Delsarte–Yudin and Cohn–Woo three-point bounds for 24 axes on ℝP⁶ with the Coulomb repulsion 1/r

N = 24 undirected axes in ℝ⁷ act as classical particles. Two at an angle θ have the distance r = sin θ. The energy E sums 1/r over all 276 pairs, and E₀ is its minimum.

Bounds are rounded outwards (lower ones down, upper ones up). The percentages that pairs and triples leave or close come from the printed bounds.

With t = cos²θ, a pair has f(t) = 1/(1 − t)^(1/2). The zonal polynomials of ℝP⁶ are P₁ = (7t − 1)/6, P₂ = (33t² − 18t + 1)/16, P₃ = (143t³ − 143t² + 33t − 1)/32, P₄ = (4199t⁴ − 6188t³ + 2730t² − 364t + 7)/384, … By the addition theorem, each structure factor S_k = 1 + (1/12) Σ_pairs P_k(t) is a sum of squares. For h = Σ c_k P_k,
E = 288 c₀ − 12 h(1) + Σ_pairs (f − h) + 12 Σ_(k≥1) c_k S_k,
so E₀ ≥ 288 c₀ − 12 h(1) if h ≤ f and c₁, c₂, … ≥ 0.

Where should h touch f? The uniform moments are ⟨t^j⟩ = 1/7, 1/21, … If S₁ to S_m vanished, a particle's 23 partners would have Σ t^j = 24⟨t^j⟩ − 1 = 17/7, 1/7, … up to j = m. Rule m, the Gauss or Radau quadrature for these sums, puts w partners at each root t of a polynomial. As f's derivatives are nonnegative, its Hermite interpolant there is an h ≤ f. Each has c_k ≥ 0, and proves E₀ ≥ 12 Σ w f. The last column is the rule's own 1 + Σ w P_(m+1)(t), which no real configuration can make negative. All entries are calculated from the unrounded t and w.
m | polynomial | t (w) | f(t) | lower bound | S_(m+1)
1 | 161t − 17 | 0.106 (23) | 1.057 | 291.837 | 0.23
At m = 2 the rule needs w = −18 at t = 0. Rule 1 has S₃ = 1.8, S₄ = 0.54, S₅ = 1.2, S₆ = 1.0, S₇ = 0.90, and nothing negative up to k = 12, so by duality those degrees add nothing.

The tangent at t = 0.1 is, to 5 decimals,
h = 1.05409 + 0.58561(t − 0.1)
= 0.99553 + 0.58561t
= 1.07919 + 0.50195 P₁.
Here f − h = (t − 0.1)² f⁽²⁾(ξ)/2 ≥ 0, h(1) = 1.58114 and E₀ ≥ 291.83.

Rule 1 needs equiangular axes with Σ_z (x·z)(z·y) = (24/7) x·y. Among the 22 triangles on a pair, positive minus negative products of cosines would number (10/7)/√t = 4.3963, so 13.1982 would be positive, which isn't an integer. About one particle, each of its partners would see others at azimuthal cosines 0.245 (×13.198), −0.481 (×8.802), so (from the unrounded values) their structure factors on S⁵ would start 0, 0, 0.34, 0.19, 2.08, 1.63.

For three distinct particles x, y, z let u = x·y, v = x·z, p = y·z − uv and q = (1 − u²)(1 − v²). The zonal polynomials of the azimuths about x become Q₀ = 1, Q₁ = p, Q₂ = (6p² − q)/5, Q₃ = (8p³ − 3pq)/5, Q₄ = (80p⁴ − 48p²q + 3q²)/35, Q₅ = (24p⁵ − 20p³q + 3pq²)/7, … Averaged over triples, for i, j of the parity of k, M_k[i, j] = 22⟨u^i v^j Q_k⟩ + ⟨u^(i+j) (1 − u²)^k⟩ is positive semidefinite, by the same addition theorem, and the Gram determinant requires q ≥ p². A semidefinite program adds this up to total degree D, and interval arithmetic verifies its bound (D = 20 lost precision and is left out).
D | moments | nearest shells t (w) with w > 0.06, uncertified | lower bound | seconds
8 | 14 | 0.11 (23) | no gain | 0.07
12 | 33 | 0.11 (23) | no gain | 0.3
16 | 63 | 0.11 (23) | no gain | 0.8

The best of 1000 numerical descents has, numerically, 5 kinds of site (10 + 10 + 2 + 1 + 1), with t from 0.025 to 0.240. Its verified energy gives 291.837 ≤ E₀ ≤ 292.018. Random positions average 304.83, so the correlation energy (the amount that the upper bound saves) is 12.81. Pairs alone leave 1.4% of the correlation energy. Triples close 0% of that at D = 8, 0% at D = 12 and 0% at D = 16, leaving 1.4%.